Do 5dσ and 6hσ cross in NeLi¹²⁺?

An electron in ℝ³ has H = −½Δ − 10/r_A − 3/r_B in atomic units, with A and B fixed R apart. In ξ = (r_A+r_B)/R and η = (r_B−r_A)/R, the level 5dσ has axial angular momentum m = 0, 2 nodes in ξ and 2 nodes in η, and 6hσ has m = 0, no node in ξ and 5 nodes in η (the names are those of the united atom). Are their energies E(R) ever equal?

Bounds are rounded outwards (lower ones down, upper ones up). The column "apart by at least" and the percentage come from the printed bounds.

5dσ starts from charge 13's 5d as −169/50 − 0.7726R². 3sσ, 4pσ and 5dσ never cross, so at large R they end at −50/9 (n = 3 on A), −25/8 (n = 4 on A) and −2 (n = 5 on A), 5dσ with parabolic numbers n₁ = 2, n₂ = 2. There it is about −2 − 3/R.
6hσ starts from charge 13's 6h as −169/72 − 0.03648R². The levels 1sσ, 2pσ, … differ only in η nodes and never cross. At large R the first 5 go to A's n = 1 to 4 and B's n = 1, so 6hσ ends at −2 on A, with n = 5 and parabolic numbers n₁ = 0, n₂ = 4. There it is about −2 − 3/R − 9/R².
These series put 5dσ lower at small R and 6hσ lower at large R.

With E = −2p²/R², 2r_Ar_B(H−E) is the sum of X = −∂(ξ²−1)∂ + p²(ξ²−1) − 13Rξ on ξ > 1 and Y = −∂(1−η²)∂ + p²(1−η²) − 7Rη on |η| < 1. 5dσ pairs X's third eigenvalue α with Y's third β, and 6hσ the lowest with the sixth. As α + β grows with p and vanishes at the level, a level is above a trial energy exactly when its α + β > 0 there. On Laguerre and Legendre series, X and Y are diagonal plus a sum of squares. Dropping the squares beyond a cut gives exact floors under α and β, and zeroing the coefficients beyond it gives ceilings.
At R = 2.5 and p = 3, 5dσ has α ≤ −15.8 and β ≤ 14.5, so α + β ≤ −1.3; 6hσ has α ≥ −34.4 and β ≥ 35.7, so α + β ≥ 1.3. So 5dσ < −2(3/2.5)² < 6hσ.
At R = 4 and p = 5, 5dσ has α ≥ −15 and β ≥ 23, so α + β ≥ 8; 6hσ has α ≤ −47 and β ≤ 46, so α + β ≤ −1. So 6hσ < −2(5/4)² < 5dσ.
Hence they cross between 2.5 and 4. At 4, cuts at N Laguerre and L Legendre terms give:
N | L | 6hσ | 5dσ | apart by at least | time
4 | 7 | [−4.76, −2.83] | [−2.86, −2.60] | overlap | 6 ms
4 | 9 | [−3.61, −3.28] | [−2.71, −2.66] | 0.57 | 6 ms
4 | 11 | [−3.379, −3.357] | [−2.689, −2.670] | 0.668 | 7 ms
5 | 13 | [−3.361, −3.360] | [−2.677, −2.676] | 0.683 | 10 ms

Bisecting [2.5, 4], with cuts that enclose each level to 1/30 of their difference before rounding:
R | 5dσ | 6hσ | lower | N, L (each the larger of the two levels')
3 | [−2.864, −2.861] | [−2.951, −2.948] | 6hσ | 5, 11
2.8 | [−2.913, −2.911] | [−2.841, −2.839] | 5dσ | 5, 11
2.9 | [−2.8859, −2.8855] | [−2.8940, −2.8939] | 6hσ | 5, 12
2.85 | [−2.899, −2.898] | [−2.868, −2.866] | 5dσ | 5, 12
2.88 | [−2.8909, −2.8906] | [−2.8831, −2.8829] | 5dσ | 5, 12
2.89 | [−2.88814, −2.88812] | [−2.88844, −2.88842] | 6hσ | 6, 13
2.885 | [−2.8895, −2.8893] | [−2.8858, −2.8856] | 5dσ | 5, 12
A crossing lies in [2.885, 2.89], a range of 0.17%. The product RE falls as R grows, by the virial theorem, so the energy there is between 2.89×(−2.8882)/2.885 ≥ −2.8933 and 2.885×(−2.8893)/2.89 ≤ −2.8843, using long cuts for 5dσ's floor at 2.89 and its ceiling at 2.885.

There, uncertified, 5dσ has kinetic energy 2.16, ⟨ξ⟩ = 1.76 and ⟨η⟩ = 0.18 in its eigenfunctions of X and Y, and 6hσ has 4.47, 1.42 and −0.16, so the slopes differ by 2.31/2.89 ≈ 0.80. Both have m = 0, yet the non-crossing rule fails, because α is a further conserved quantity: about −16.3 for 5dσ and −37.7 for 6hσ.

Since RE falls, on a stretch [x, y] the difference 5dσ − 6hσ is at least (y × 5dσ's floor at y − x × 6hσ's ceiling at x)/y:
on [6.3, 8], (6.3×3.08 − 8×2.37)/8 ≥ 0.0555;
on [5.2, 6.3], (5.2×3.34 − 6.3×2.46)/6.3 ≥ 0.296;
on [4, 5.2], (4×3.36 − 5.2×2.54)/5.2 ≥ 0.0446.
That excludes a crossing from 4 to 8.